Glauber dynamics of the Ising model with mixed couplings on the breathing kagome lattice

Every site of the breathing kagome lattice (each site has 2 up-triangle bonds and 2 down-triangle bonds) has a spin + or −. A configuration's weight has a factor 10/9 per up-triangle bond with equal spins and 1/4 per down-triangle bond with equal spins. At rate 1 each site is redrawn given the rest. Bound the generator's least nonzero decay rate Δ, for all large periodic systems whose sides are multiples of 6 cells.

All bounds and ranges are rounded outwards (lower limits down, upper ones up). The percentage width comes from the printed bounds.

Dobrushin's bound. A one-site difference between two coupled copies heals at rate 1. It spreads to a neighbour no faster than its influence, the total variation by which it changes that neighbour's law. So Δ ≥ 1 − Σ influence. Throughout, outside neighbours are treated as independent, even if shared or adjacent, which only adds cases. A site's law, as one neighbour (the partner) changes, with one row for each value of its odds:
other neighbours | odds +:− without the partner | P(+) if the partner is +, − | influence (decimals rounded up)
up-triangle bond:
up-triangle +, down-triangle ++ | 5:72 | 25/349, 1/17 | 76/5933
up-triangle +, down-triangle +− | 10:9 | 100/181, 1/2 | 19/362
up-triangle +, down-triangle −− | 160:9 | 1600/1681, 16/17 | 304/28577
up-triangle −, down-triangle ++ | 9:160 | 1/17, 81/1681 | 304/28577
up-triangle −, down-triangle +− | 9:10 | 1/2, 81/181 | 19/362
up-triangle −, down-triangle −− | 72:5 | 16/17, 324/349 | 76/5933
down-triangle bond:
up-triangle ++, down-triangle + | 25:81 | 25/349, 100/181 | 0.4809
up-triangle ++, down-triangle − | 400:81 | 100/181, 1600/1681 | 0.3994
up-triangle +−, down-triangle + | 1:4 | 1/17, 1/2 | 15/34
up-triangle +−, down-triangle − | 4:1 | 1/2, 16/17 | 15/34
up-triangle −−, down-triangle + | 81:400 | 81/1681, 81/181 | 0.3994
up-triangle −−, down-triangle − | 81:25 | 81/181, 324/349 | 0.4809
With the largest influences rounded up, 1 − (2·19/362 + 2·0.4809) is about −0.067, so it fails.

Pairs. Minus the generator is a sum H of projectors hₓ = 1 − (conditional average over site x), which commute unless adjacent, so H² ≥ H + Σ{h,h′} over bonds. Also {h,h′} ≥ −c(h + h′), with c the two sites' maximal correlation given the rest. The largest distinct values:
bond | their odds without each other | joint weights | c²
up-triangle | 10:9, 10:9 | [[100,81], [81,81]] | 1539²/(181·162·181·162) = 361/131044
down-triangle | 25:81, 25:81 | [[625,8100], [8100,6561]] | 0.2312
So the largest c on each bond equals the largest influence, and this gains nothing on Dobrushin.

The coefficient of h may depend on the other sites, which h leaves alone. An exact check shows {h,h′} + ah + a′h′ ≥ 0 with these a, listed by the site's odds without its partner, for partner +, −:
down-triangle bond: 25:81 → 0.4787, 0.4846; 400:81 → 0.3924, 0.48; 81:400 → 0.48, 0.3924; 81:25 → 0.4846, 0.4787; 1:4 → 0.4715, 0.4377; 4:1 → 0.4377, 0.4715
up-triangle bond: 5:72 → 0.0119, 0.0274; 10:9 → 0.0521, 0.053; 160:9 → 0.0107, 0.0108; 9:160 → 0.0108, 0.0107; 9:10 → 0.053, 0.0521; 72:5 → 0.0274, 0.0119
Over its bonds, a site's a add up, for example, to 2·0.4787 + 2·0.0119 = 0.9812 amid up-triangle ++, down-triangle ++; 0.4846 + 0.3924 + 2·0.0521 = 0.9812 amid up-triangle ++, down-triangle +−; 2·0.4715 + 0.0274 + 0.0108 = 0.9812 amid up-triangle +−, down-triangle ++; 0.4377 + 0.4377 + 0.053 + 0.053 = 0.9814 amid up-triangle +−, down-triangle +−; 2·0.4715 + 0.0108 + 0.0274 = 0.9812 amid up-triangle +−, down-triangle −−; 0.3924 + 0.4846 + 2·0.0521 = 0.9812 amid up-triangle −−, down-triangle +−; 2·0.4787 + 2·0.0119 = 0.9812 amid up-triangle −−, down-triangle −−. The largest possible sum is 0.9814, so Δ ≥ 0.0186.

Clusters. A semidefinite program shares the products in H² among the bonds and the connected sets of k sites, so that each set's Σb{h,h′} + Σah is ≥ 0 for every boundary. Then Δ ≥ 1 − Σa, summed over the sets that contain a site.
k | shapes | boundary cases | Δ ≥ (each a constant) | Δ ≥ (each a depends on the neighbours) | unknowns in the latter | seconds
2 | 2 | 42 | fails (≈ −0.067) | 0.0189 | 24 | 0.03
3 | 3 | 206 | 0.461 | 0.468 | 87 | 0.3
4 | 4 | 786 | 0.472 | 0.4763 | 168 | 9
Without the positive products of non-neighbours, k = 4 gives 0.469.

Upper bound. Δ ≤ ⟨H²⟩/⟨H⟩ for any test function. Take Σεₓuₓ, with u = 1, −1 on +, − and ε having phases in multiples of π/3 whose differences have mean cosine 1 on up-triangle bonds and −1/2 on down-triangle bonds (averaging over the pattern's symmetric images gives every such bond that mean). With dₓ = hₓuₓ, the ratio is 1 + 2Σ_bonds Re(ε*ε′)⟨dd′⟩/Σ_sites |ε|²⟨d²⟩. Each average lies between its extremes over all boundary conditions of a surrounding patch:
patch | ⟨d²⟩ | ⟨dd′⟩ up-triangle | ⟨dd′⟩ down-triangle | Δ ≤
7 sites (0.02 s) | 0.718 to 0.731 | −0.0282 to −0.0272 | 0.314 to 0.322 | 0.497
10 sites (0.05 s) | 0.721 to 0.73 | −0.0282 to −0.0275 | 0.316 to 0.321 | 0.492
14 sites (0.05 s) | 0.722 to 0.729 | −0.0281 to −0.0275 | 0.317 to 0.32 | 0.490
20 sites (2 s) | 0.724 to 0.727 | −0.028 to −0.0277 | 0.3184 to 0.3188 | 0.4859
Per cell, the last is 1 + (−6·0.0277 − 3·0.3184)/(3·0.727). So 0.4763 ≤ Δ ≤ 0.4859, a width of 2.0% of the upper bound.